Closed-form bounds for a C₁₄H₁₄ non-Kekulé diradical with one hexagon in the Hubbard model

The molecule is C₁₄H₁₄, with the SMILES [CH2]C([CH2])=CC(C=C)=Cc1ccccc1. Its 14 carbons, numbered in that order, have one π orbital each, and the 14 bonds are 1–2–3, 4–5–6–7, 8–9–…–14, 2–4, 5–8 and 9–14. The Hamiltonian is H = −t Σ hᵢⱼ + U Σ nᵢ↑nᵢ↓, where hᵢⱼ = Σσ (c†ᵢσ cⱼσ + h.c.) hops along a bond. Here t = 1 and U = 1, so energies are in units of t.

We bracket E₀, the lowest energy of this finite lattice model with 14 π electrons, from the bond graph and its spectrum. Working figures are rounded, while bounds come from interval arithmetic.

Bounds are rounded outwards (lower ones down, upper ones up), and working figures to the nearest. Gaps and percentages come from the printed bounds, and a percentage after “at least” is rounded down.

The graph is bipartite, with the eight atoms 1, 3, 4, 6, 8, 10, 12 and 14 on one sublattice and six on the other, so by Lieb's theorem the ground state has spin 1. Its adjacency matrix A has two zero eigenvalues, and the others are ±x, where y = x² solves y⁶ − 14y⁵ + 74y⁴ − 186y³ + 231y² − 132y + 26 = 0. So x = 2.2177, 1.9629, 1.5500, 1.1940, 1 and 0.6329. Dropping the repulsion gives E₀ ≥ −2Σx ≥ −17.116.

Langer and Mattis's bound splits H − 3.5 by spin, into two copies of Tσ + 0.25Σsᵢ(nᵢσ − ½), where Tσ is one spin's hopping and sᵢ = 2nᵢ,−σ − 1 = ±1 is conserved. With s the diagonal matrix of those signs, each is at least −½tr√(A² + 0.0625 − 0.25(As + sA)). Changing sign on one sublattice reverses only the last term, so by concavity it can be dropped:
E₀ ≥ 3.5 − tr√(A² + 0.0625) ≈ 3.5 − 2(2.2317 + 1.9788 + 1.5700 + 1.2199 + 1.0308 + 0.6805) − 2×0.25 = −14.4234, and the certified bound is E₀ ≥ −14.424.

Counting closed walks avoids the eigenvalues. From tr A² = 28, Jensen's inequality gives E₀ ≥ 3.5 − 14√(2 + 0.0625) ≥ −16.606. The graph has 14 bonds, 17 two-bond paths, 18 three-bond paths, three three-armed stars and one 6-cycle, so tr A⁴ = 2×14 + 4×17 = 96 and tr A⁶ = 2×14 + 12×17 + 6×18 + 12×3 + 12×1 = 388. The Gauss rule with these moments of y = x² has nodes at the roots of 70y² − 343y + 206, 0.701 and 4.199, with weights 8.801 and 5.199. It can only overestimate √(y + 0.0625), whose fourth derivative is negative, so E₀ ≥ −14.923, which recovers 77% of the 2.182 that Jensen lost.

For upper bounds, let the two spins fill the negative levels of −A with opposite staggered potentials ±Δ. At Δ = 0.1, with ω = √(x² + Δ²), each eigenvalue ±x contributes −x²/ω to the hopping energy and Δ/ω to the total staggered moment.

x | eigenvalues | ω | x²/ω | Δ/ω
2.2177 | 2 | 2.220 | 2.215 | 0.045
1.9629 | 2 | 1.965 | 1.961 | 0.051
1.5500 | 2 | 1.553 | 1.547 | 0.064
1.1940 | 2 | 1.198 | 1.190 | 0.083
1.0000 | 2 | 1.005 | 0.995 | 0.100
0.6329 | 2 | 0.641 | 0.625 | 0.156
0.0000 | 2 | 0.100 | 0.000 | 1.000

The hopping energy is −17.066, and the moment per atom is m = 0.2141. Each atom's double occupancy is (1 − mᵢ²)/4, and uneven moments only lower the total, so this spin-density wave's repulsion is at most 3.5(1 − m²) ≈ 3.340, and E₀ ≤ −13.725. A self-consistent unrestricted determinant reaches −13.865, with |n↑ − n↓| = 0.65 (1, 3), 0.39 (4), 0.35 (8), 0.10 (2), 0.09 (10, 14), 0.08 (5, 12), 0.07 (7), 0.03 (6, 9) and 0.02 (11, 13) on the atoms in brackets.

A product of singlets puts the six-electron ground state on the hexagon {9, 10, 11, 12, 13, 14} (at most −6.6011) and the two-electron one on 2–4, 5–8 and 6–7 (0.5 − √4.25 = −1.5616 each), and leaves one electron on each of atoms 1 and 3. The other five bonds average to zero, so E₀ ≤ −11.285.

With the unrestricted determinant, −14.424 ≤ E₀ ≤ −13.865, a gap of 4.0% of that state's binding energy from separate atoms. A matrix-product state of bond dimension 200 reaches −14.084, so at least 39% of that gap is on the upper side. Redoing the closed-form constructions at other U gives:

U | E₀ ≥ | ≤ spin-density wave | ≤ product of singlets | gap to the best of these
0.5 | −15.694 | −15.408 | −12.571 | 1.9%
2 | −12.294 | −10.565 | −9.117 | 16%
4 | −9.271 | −6.439 | −6.153 | 44%
8 | −5.965 | −3.423 | −3.464 | 72%
16 | −3.333 | −1.740 | −1.798 | 85%